Ground state of 4 logarithmic charges on the real line beside 1 fixed charge

4 classical unit charges move on the real line, with the pair energy −ln|x − x′|. Each also has the energy U(x) = x²/2 − (3/2)x − 2 ln|x|, from a displaced harmonic trap and a charge 2 fixed at 0. Find the lowest energy E₀, and how many charges lie on each side of 0.

Bounds, including the cost of any other n, are rounded outwards (lower ones down, upper ones up). Gaps come from the printed bounds.

With the order fixed, and the number n of charges left of 0, every term is convex, so the energy lies above its tangent plane and a stationary point is that sector's minimum. Following Stieltjes, let y = Π(x − x_i). The force on x_i from the other mobile charges is y″/(2y′), and must equal U′ = x − 3/2 − 2/x. So xy″ + (−2x² + 3x + 4)y′ vanishes at all 4 zeros of y, and is a multiple of y. The leading power fixes the factor as −8x + λ, with λ still free.

Moving −8xy to the left leaves a tridiagonal eigenvalue problem for λ:
1 ↦ 8x
x ↦ 6x² + 3x + 4
x² ↦ 4x³ + 6x² + 10x
x³ ↦ 2x⁴ + 9x³ + 18x²
x⁴ ↦ 12x⁴ + 28x³
The leading minors of λ minus this matrix, by the three-term recursion, are
λ
λ² − 3λ − 32
λ³ − 9λ² − 74λ + 192
λ⁴ − 18λ³ − 65λ² + 1074λ + 576
λ⁵ − 30λ⁴ + 95λ³ + 2358λ² − 8168λ − 17664

The last has 5 real roots. Each gives a y with a different n, as isolating its zeros in interval arithmetic shows, so every sector is covered. Σx and E use the unrounded zeros.
λ | Σx | zeros | n | E, at least
−7.891 | 9.946 | 1.146, 2.006, 2.894, 3.899 | 0 | −8.916374
−1.541 | 6.771 | −1.123, 1.613, 2.606, 3.674 | 1 | −8.4578
5.306 | 3.347 | −1.519, −0.704, 2.189, 3.38 | 2 | −4.9854
12.887 | −0.444 | −1.834, −1.062, −0.482, 2.934 | 3 | 1.6318
21.239 | −4.62 | −2.111, −1.364, −0.792, −0.352 | 4 | 11.7197
Each sector attains its E, so −8.916374 ≤ E₀ ≤ −8.916373, with n = 0. Any other n costs at least 0.45 more. For n = 0, y ≈ x⁴ − 9.946x³ + 35.00x² − 51.20x + 25.95.

Cluster bounds, for comparison. Averaging over all subsets of m charges, E is 12/(m(m − 1)) times the mean energy of a subset in the weaker field tU, with t = (m − 1)/3. The same equation gives a subset's minimum. The last column is the gap per pair, relative to the unit coupling.
m | t | best positions | minimum | factor | lower bound | gap
2 | 1/3 | 1.441, 3.515 | −1.88378 | 6 | −11.303 | 40%
3 | 2/3 | 1.248, 2.441, 3.763 | −4.85673 | 2 | −9.714 | 13%